An electron in a spherical shell with a metal core: local-energy bounds

In effective atomic units, H = −½∇² − 0.5/(r² − 1) acts in the 3D continuum region 1 < r < 4, with ψ = 0 on both walls. The potential is the attraction to the electron's image in a grounded metal core. Bound E, the second level with ℓ = 0, from both sides. Levels are counted within that sector.

Bounds are rounded outwards (lower ones down, upper ones up). Gaps come from the printed numbers.

Put r = 1 + 3x and write the radial function as f(x)/r. On 0 < x < 1,
  Hf = [−(2x + 3x²)f″ − 3f]/(36x + 54x²).
The boundary conditions are f(0) = 0 and f(1) = 0. Any such f with one simple node and a bounded local energy e = Hf/f is the second eigenfunction of H − e, with eigenvalue 0, so E lies between the extremes of e. The node is put at x = 14/29. For e to stay finite, f needs f″(0) = −(3/2)f′(0), f″(1) = 0 and f″(14/29) = 0.

The simplest choice is f = 1972936x − 1479702x² − 15658237x³ + 27635438x⁴ − 13939662x⁵ + 1469227x⁶ = x(1 − x)(14 − 29x)(140924 + 327145x − 405557x² + 50663x³). Then e = (4790861 + 6752227x − 1570553x²)/(1691088 + 6462372x + 1021926x² − 6692070x³ + 911934x⁴), which is least near x = 0.50 and greatest at x = 1, so 1.76 ≤ E ≤ 2.94.

Degree 9 allows:
  f = x(1 − x)(14 − 29x)(3724 + 8645x − 1545x² − 14553x³ − 894x⁴ + 12188x⁵ − 4640x⁶) = 52136x − 39102x² − 285369x³ + 113398x⁴ + 568458x⁵ − 212963x⁶ − 614970x⁷ + 552972x⁸ − 134560x⁹,
  f′ = 52136 − 78204x − 856107x² + 453592x³ + 2842290x⁴ − 1277778x⁵ − 4304790x⁶ + 4423776x⁷ − 1211040x⁸,
  f″ = −78204 − 1712214x + 1360776x² + 11369160x³ − 6388890x⁴ − 25828740x⁵ + 30966432x⁶ − 9688320x⁷,
  (36x + 54x²)·Hf = 3776346x² + 3271197x³ − 27160842x⁴ − 23035074x⁵ + 71463039x⁶ + 17398266x⁷ − 75181572x⁸ + 29468640x⁹,
  e = (89913 + 354047x + 254495x² − 500174x³ − 361916x⁴ + 338720x⁵)/(44688 + 170772x + 137070x² − 202446x³ − 272682x⁴ + 130164x⁵ + 163704x⁶ − 83520x⁷).
Expand both polynomials in x^j(1 − x)^(7 − j):
j | numerator | denominator | ratio
0 | 89913 | 44688 | 2.0120
1 | 983438 | 483588 | 2.0336
2 | 4266950 | 2100150 | 2.0317
3 | 9229961 | 4608564 | 2.0028
4 | 10410233 | 5267754 | 1.9762
5 | 5995756 | 2968170 | 2.0200
6 | 1617144 | 819000 | 1.9745
7 | 175085 | 87750 | 1.9953
The denominators are positive, so f has no other zero and e is a weighted mean of the ratios. Rows 6 and 1, rounded outwards, prove 1.9745 ≤ E ≤ 2.0337. Subdivision sharpens that to 1.9899 ≤ E ≤ 2.0245, with e least near x = 0.93.

The next level in the sector is Δ ≈ 2.71 higher. Polynomials that share a numerical solution's node, near x = 0.4841, are fitted to flatten e about its energy. Checked exactly, they give:
degree | lower | upper | gap/Δ | seconds
8 | 1.965 | 2.036 | 0.026 | 0.01
10 | 2.0041 | 2.0071 | 0.0011 | 0.02
12 | 2.005675 | 2.005730 | 2.0e-5 | 0.03
14 | 2.00570390 | 2.00570468 | 2.9e-7 | 0.04

At E ≈ 2.0057 the eigenfunction's series begins x − 0.75x² − 5.45x³ + 2.52x⁴ + 9.42x⁵, and f/52136 begins x − 0.75x² − 5.47x³ + 2.18x⁴ + 10.9x⁵. The printed f of degree 9 has ⟨r⟩ ≈ 2.506, against 2.504 for the eigenfunction (both uncertified). Its bounds are 0.013 Δ apart, while its mean energy is only 6.5e-6 Δ below E (from unrounded values). With the node held at 14/29, the fit of degree 14 gives only 1.990 ≤ E ≤ 2.023, a gap of 0.012 Δ.

Local-energy bounds on the lowest level at four values of ℓ:
ℓ | lower | upper
0 | 0.4124 | 0.4125
1 | 0.6062 | 0.6063
2 | 0.9634 | 0.9635
3 | 1.4426 | 1.4427
So E lies above the lowest levels of ℓ = 0, 1, 2 and 3.